Glauber dynamics of the Ising ferromagnet in a field on the honeycomb lattice

Every site of the honeycomb lattice (each site has 3 neighbours) has a spin + or −. A configuration's weight has a factor 3 per bond with equal spins and 3 per +. At rate 1 each site is redrawn given the rest. Bound the generator's least nonzero decay rate Δ, for all large periodic systems whose sides are multiples of 6 cells.

All bounds and ranges are rounded outwards (lower limits down, upper ones up). The percentage width comes from the printed bounds.

Dobrushin's bound. A one-site difference between two coupled copies heals at rate 1. It spreads to a neighbour no faster than its influence, the total variation by which it changes that neighbour's law. So Δ ≥ 1 − Σ influence. Throughout, outside neighbours are treated as independent, even if shared or adjacent, which only adds cases. A site's law, as one neighbour (the partner) changes, with one row for each value of its odds:
other neighbours | odds +:− without the partner | P(+) if the partner is +, − | influence
++ | 27:1 | 81/82, 9/10 | 18/205
+− | 3:1 | 9/10, 1/2 | 2/5
−− | 1:3 | 1/2, 1/10 | 2/5
Here 1 − (3·2/5) is −1/5, so it fails.

Pairs. Minus the generator is a sum H of projectors hₓ = 1 − (conditional average over site x), which commute unless adjacent, so H² ≥ H + Σ{h,h′} over bonds. Also {h,h′} ≥ −c(h + h′), with c the two sites' maximal correlation given the rest. The largest distinct values:
their odds without each other | joint weights | c²
3:1, 3:1 | [[9,1], [1,1]] | 8²/(10·2·10·2) = 4/25
So the largest c equals the largest influence, and this gains nothing on Dobrushin.

Clusters. A semidefinite program shares the products in H² among the bonds and the connected sets of k sites, so that each set's Σb{h,h′} + Σah is ≥ 0 for every boundary. Then Δ ≥ 1 − Σa, summed over the sets that contain a site.
k | shapes | boundary cases | Δ ≥ (each a constant) | Δ ≥ (each a depends on the neighbours) | unknowns in the latter | seconds
2 | 1 | 6 | fails (≈ −0.20) | fails (≈ −0.094) | 6 | 0.01
3 | 1 | 18 | fails (≈ −0.20) | fails (≈ −0.014) | 20 | 0.03
4 | 2 | 37 | fails (≈ −0.13) | 0.0977 | 36 | 0.1
5 | 2 | 84 | fails (≈ −0.10) | 0.126 | 65 | 3
Without the positive products of non-neighbours, k = 5 gives none.

Upper bound. Δ ≤ ⟨H²⟩/⟨H⟩ for any test function. Take Σεₓuₓ, with u = 1, −1 on +, − and ε of one sign. With dₓ = hₓuₓ, the ratio is 1 + 2Σ_bonds Re(ε*ε′)⟨dd′⟩/Σ_sites |ε|²⟨d²⟩. Each average lies between its extremes over all boundary conditions of a surrounding patch:
patch | ⟨d²⟩ | ⟨dd′⟩ | Δ ≤
6 sites (0.01 s) | 0.062 to 0.544 | −0.192 to −0.006 | 0.967
10 sites (0.01 s) | 0.063 to 0.378 | −0.114 to −0.006 | 0.953
14 sites (0.02 s) | 0.064 to 0.145 | −0.0416 to −0.0066 | 0.864
20 sites (0.4 s) | 0.0645 to 0.0933 | −0.0152 to −0.0066 | 0.788
Per cell, the last is 1 + (−6·0.0066)/(2·0.0933). So 0.126 ≤ Δ ≤ 0.788, a width of 84% of the upper bound.